Temple's inequality by Wick ordering in two dimensions

A particle in two dimensions has H = −∇² + V with V = x²y² − xy²/10 + x² + 4y² (ħ²/2m = 1). E₀ is its lowest energy. Enclose E₀ from the mean and variance of H in a Gaussian.

Bounds are rounded outwards (lower ones down, upper ones up), and energy variances are rounded up. Gaps and percentages come from the rounded numbers as printed.

The ground state is unchanged by every reversal of coordinates that keeps V; let E₁ be the next such level. With V₀ = x² + 81y²/25,
  V − V₀ = (xy − y/20)² + 303y²/400
V₀'s first such excited state is the one that grows as x times its Gaussian, at 1 + 9/5 + 2 = 24/5, so E₁ ≥ 24/5 = ρ. If E₁ ≥ ρ, then (H − E₀)(H − ρ) ≥ 0, so a state of mean energy η < ρ and variance σ² gives Temple's bounds η − σ²/(ρ − η) ≤ E₀ ≤ η.

If a Gaussian φ² gives x the variance α, the Wick powers :x²: = x² − α, :x³: = x³ − 3αx and :x⁴: = x⁴ − 6αx² + 3α² are orthogonal, with ⟨(:xⁿ:)²⟩ = n!αⁿ. Mixed powers are their products. In them, the constant term of Hφ/φ is η and the rest gives σ².

Take φ = e^(−x²/2 − y²), with variances (1/2, 1/4). Then
  Hφ/φ = x²y² − xy²/10 + 3
    = :x²y²: − (1/10):xy²: + (1/4):x²: + (1/2):y²: − (1/40):x: + 25/8
  σ² = (1/16) + (1/10)²(1/16) + (1/4)²(1/2) + (1/2)²(1/8) + (1/40)²(1/2) ≤ 0.126
with 50% of that from :x²y²:. So η = 25/8 and E₀ ≥ 25/8 − 0.126/(24/5 − 25/8) = 40867/13400 > 3.049.

Take φ = e^(−7x²/12 − 13y²/12), with variances (3/7, 3/13). Then
  Hφ/φ = x²y² − xy²/10 − 13x²/36 − 25y²/36 + 10/3
    = :x²y²: − (1/10):xy²: − (61/468):x²: − (67/252):y²: − (3/130):x: + 851/273
  σ² = (324/8281) + (1/10)²(54/1183) + (61/468)²(18/49) + (67/252)²(18/169) + (3/130)²(3/7) ≤ 0.0536
with 73% of that from :x²y²:. So η = 851/273 and E₀ ≥ 851/273 − 0.0536/(24/5 − 851/273) > 3.085.

So 3.085 ≤ E₀ ≤ 3.118, a gap of 1.1% of the zero-point energy. Numerically (uncertified) E₀ ≈ 3.1117. On the same scale the lower bounds 3.049 and 3.085 miss it by 2.0% and 0.86%, and the upper bounds 3.125 and 3.118 by 0.43% and 0.20%.